Extended Bose–Hubbard model on the comb at filling 1

Each site of the infinite comb (a backbone of A sites, each with one B site hanging from it) holds any number of bosons, n = b†b. An A site (1/2 of all) has 2 backbone bonds and 1 tooth bond, and a B site has 1 tooth bond.
H = −Σ_backbone K_ij − Σ_tooth K_ij + 8 Σ_backbone n_i n_j + 8 Σ_tooth n_i n_j + Σ u_i, with K_ij = b_i†b_j + h.c. and u = 10n(n − 1).
Bound e, the lowest energy per site at mean density ⟨n⟩ = 1.

Bounds and percentage ranges are rounded outwards (lower ends down, upper ends up), and the tail's coefficients down. Gaps and other percentages come from the printed numbers.

Anderson's bound writes H as a sum of overlapping cluster Hamiltonians h, each at least its lowest level. A chemical potential handles the density: replacing u by v = u − 18.86n shifts e by −18.86. Each h conserves N = Σ n, so small N can be diagonalized (levels at or near the minimum are rounded down, to certified floors). For the tail of large N, h is bounded by a sum of one-site floors, since ±K_ij ≤ n_i + n_j, and n_i n_j ≥ 0.
A backbone bond has h = −K₁₂ + 8n₁n₂ + (1/3)(v₁ + v₂). On |1, 1⟩, |2, 0⟩ (symmetrized) it is [−343/75, −2; −2, −443/75]. For N = 0…5 the lowest levels are 0, −7.287, −7.3482, −0.291, 13.661, 34.233. For whole n the floor is (10/3)n² − 10.62n ≥ 8n − 25.86 on each end, so h ≥ 8N − 51.72, which is at least −3.72 from N = 6 on.
A tooth bond, from A to B, has h = −K₁₂ + 8n₁n₂ + (1/3)v₁ + v₂. On |0, 2⟩, |1, 1⟩, |2, 0⟩ it is [−17.72, −√2, 0; −√2, −1286/75, −√2; 0, −√2, −443/75]. For N = 0…5 the lowest levels are 0, −18.9391, −18.9398, −10.66, 4.29, 25.882. For whole n the floor is (10/3)n² − 10.62n ≥ 20n − 2093/30 on A and 10n² − 29.86n ≥ 20n − 59.72 on B, so h ≥ 20N − 129.49, which is at least −9.49 from N = 6 on.
So e ≥ 18.86 + 1/2 × (−7.3482) + 1/2 × (−18.9398) ≥ 5.716.

Trial states bound e from above. The best Gutzwiller product of one-site states that was found has a cell of 4 sites. On-site energy 5, neighbours' interaction 2 and hopping 0 give, allowing 0.001 for rounding errors, e ≤ 7.001. Products of clusters of 2 sites, holding all the tooth bonds, give 6.804. Matrix-product states of bond dimension 2, 4, 8 and 12 give 6.810, 6.742, 6.739 and 6.738.

In the table, a cluster's bonds first have equal weights within a class, each with its share of its ends. Then each u, n, K_ij and n_i n_j gets its own weight. The chemical potential is optimized for every entry. Sectors up to the listed N (lower for a row's smaller clusters) are certified one by one, on symmetric states, which hold the lowest level by Perron–Frobenius. A star is all the bonds at one site. A double star is a bond and every bond that touches it. Gaps from the reweighted bounds to 6.738 are relative to T = 0.593, the size of the hopping energy in the matrix-product state.
clusters | sites | N ≤ | states in the largest sector | e ≥ (equal) | e ≥ (reweighted) | gap | seconds
bonds | 2, 2 | 24 | 25 | 5.716 | 5.753 | 166% | 0.2
stars | 4 | 15 | 444 | 6.194 | 6.622 | 20% | 0.5
sections 2 sites long | 4 | 12 | 231 | 6.499 | 6.499 | 40% | 0.1
sections 3 sites long | 6 | 22 | 40690 | 6.562 | 6.674 | 11% | 28
double stars | 6, 4 | 22 | 40404 | 6.416 | 6.690 | 8.1% | 20

Once averaged over the lattice's symmetries, a state has the same ⟨n⟩, ⟨u⟩ and ⟨K⟩ throughout each class, and reweighting exploits that. The optimum of the equally weighted double stars has these uncertified averages (leaving out a cluster whose bonds' best weights are nearly 0, where any missing share lies):
part | averages | its best share of the class's u or K
α: 2 A sites of degree 3 | ⟨n⟩ = 0.49, ⟨u⟩ = 0.17 | 0.87
β: 2 A sites of degree 1 | ⟨n⟩ = 1.13, ⟨u⟩ = 2.87 | 0.12
γ: 2 B sites of degree 1 | ⟨n⟩ = 1.38, ⟨u⟩ = 7.67 | 1.00
1 backbone bond α–α | ⟨K⟩ = 0.18 | 0.47
2 backbone bonds α–β | ⟨K⟩ = 0.89 | 0.52
2 tooth bonds α–γ | ⟨K⟩ = 1.25 | 1.00
After reweighting, ⟨u⟩ = 0.26 on A sites, ⟨u⟩ = 8.40 on B sites, ⟨K⟩ = 0.32 on backbone bonds and ⟨K⟩ = 1.04 on tooth bonds. Leaving the weights of n, of u or of the bonds unoptimized gives 6.624, 6.666 or 6.651. With all weights free, also making equivalent sites agree on every P(n) up to n = 4 gives 6.691. Thus 6.691 ≤ e ≤ 6.738, and the Gutzwiller bound is too high by 44% to 53% of T.

With the hopping scaled by s, using reweighted stars:
s | e ≥ | Gutzwiller e ≤ | its largest |⟨b⟩|
1/4 | 6.974 | 7.001 | 0
1/2 | 6.898 | 7.001 | 0
3/4 | 6.779 | 7.001 | 0
5/4 | 6.432 | 7.001 | 0
3/2 | 6.213 | 7.001 | 0.01
2 | 5.665 | 6.913 | 0.71
As e is concave in s, the true hopping energy at s = 1 is at least (6.213 − 6.738)/0.5 = −1.05 and at most (6.738 − 6.898)/0.5 = −0.32.